Four electrons on a sphere around a monopole

Four electrons move on a continuous sphere of radius R = 3 bohr, pierced evenly by three flux quanta (all Landau levels, no Zeeman term). In units of R and ħ²/mR², and with kinetic momenta π, H = Σ½πᵢ² + ΣV over six pairs, with V = 3/r along the chord r. E is the lowest level with S = 1, L = 2.

Bounds are rounded outwards (lower ones down, upper ones up). Gaps come from the printed numbers.

Shells l = 3/2, 5/2, 7/2, 9/2, … have energies 0.75, 3.25, 6.75, 11.25, … This symmetry first occurs in the configuration (3/2)⁴, and has 1, 5, 9, 4, 8, 18, 2, … multiplets at kinetic energies 3, 5.5, 8, 9, 10.5, 11.5, 13, … So r ≤ 2 gives E ≥ 3 + 6 × 1.5 = 12.

In Legendre polynomials 1/r = ΣPₖ and r = 4/3 − (4/5)P₁ − (4/21)P₂ − (4/45)P₃ − … By exchange symmetry and angular momentum J, that state and the first of some other symmetries have these numbers of pairs.
pair | J | ⟨1/r⟩ = ⟨P₀⟩ + ⟨P₁⟩ + … | ⟨r⟩ | S = 1, L = 2 | S = 1, L = 1 | S = 1, L = 3 | S = 2, L = 0
(3/2)², antisymmetric | 0 | 1 − 3/5 + 1/5 − 1/35 = 4/7 | 16/9 | 1 | 1/2 | 1/2 | 1
(3/2)², antisymmetric | 2 | 1 − 3/25 − 3/25 − 1/175 = 132/175 | 2288/1575 | 3 | 7/2 | 7/2 | 5
(3/2)², symmetric | 1 | 1 − 11/25 + 1/25 + 3/175 = 108/175 | 176/105 | 3/5 | 13/10 | 3/10 | 0
(3/2)², symmetric | 3 | 1 + 9/25 + 1/25 + 1/1225 = 1716/1225 | 2288/2205 | 7/5 | 7/10 | 17/10 | 0
For S = 1, L = 2, first order is 3 + 3 × (0.5714 + 2.2629 + 0.3703 + 1.9611), so E ≤ 18.498. Bazley's V ≥ Π(ΠV⁻¹Π)⁻¹Π, with Π projecting on this configuration, puts 1/⟨r⟩ for ⟨1/r⟩, giving 3 + 3 × (0.5625 + 2.0651 + 0.3580 + 1.3492) ≈ 16.004, but the untouched levels start at 5.5, so only that much is proved.

Projecting V + c on all products under a kinetic cut leaves the others above cut − 6c. For example 1/(V + 0.8) ≈ 0.319 − 0.153P₁ − 0.0551P₂ − 0.0278P₃ − … Against Rayleigh–Ritz there, relative to the Coulomb shift 13.8:
cut | multiplets | c | lower | upper | gap | time
8 | 6 | 0 | 8.000 | 17.316 | 68% | 40 ms
10.5 | 19 | 0 | 10.500 | 17.007 | 47% | 0.12 s
14 | 49 | 0 | 14.000 | 16.868 | 21% | 0.27 s
17.5 | 107 | 0.1 | 16.702 | 16.824 | 0.88% | 0.69 s
22 | 216 | 0.8 | 16.726 | 16.808 | 0.59% | 2.7 s
At the last cut c = 0 would give 16.719. Altogether 16.726 ≤ E ≤ 16.808. In the trial state's main configurations, the projected (and trial) state has weight 0.782 (0.747) in (3/2)⁴, 0.170 (0.192) in (3/2)³(5/2), 0.028 (0.032) in (3/2)²(5/2)², 0.008 (0.011) in (3/2)³(7/2) and 0.007 (0.009) in (3/2)²(5/2)(7/2), and its pairs average P₁ ≈ −0.207 (−0.210), P₂ ≈ −0.071 (−0.078) and P₃ ≈ 0.0002 (−0.001).

The same method encloses those other symmetries' lowest levels.
symmetry | first in | first order | lowest level | against E
S = 1, L = 1 | (3/2)⁴ | 3 + 3 × (0.2857 + 2.6400 + 0.8023 + 0.9806) ≈ 17.126 | [16.110, 16.188] | 0.538 to 0.698 below
S = 1, L = 3 | (3/2)⁴ | 3 + 3 × (0.2857 + 2.6400 + 0.1851 + 2.3814) ≈ 19.477 | [17.16, 17.30] | 0.352 to 0.574 above
S = 2, L = 0 | (3/2)⁴ | 3 + 3 × (0.5714 + 3.7714) ≈ 16.028 | [15.751, 15.771] | 0.955 to 1.057 below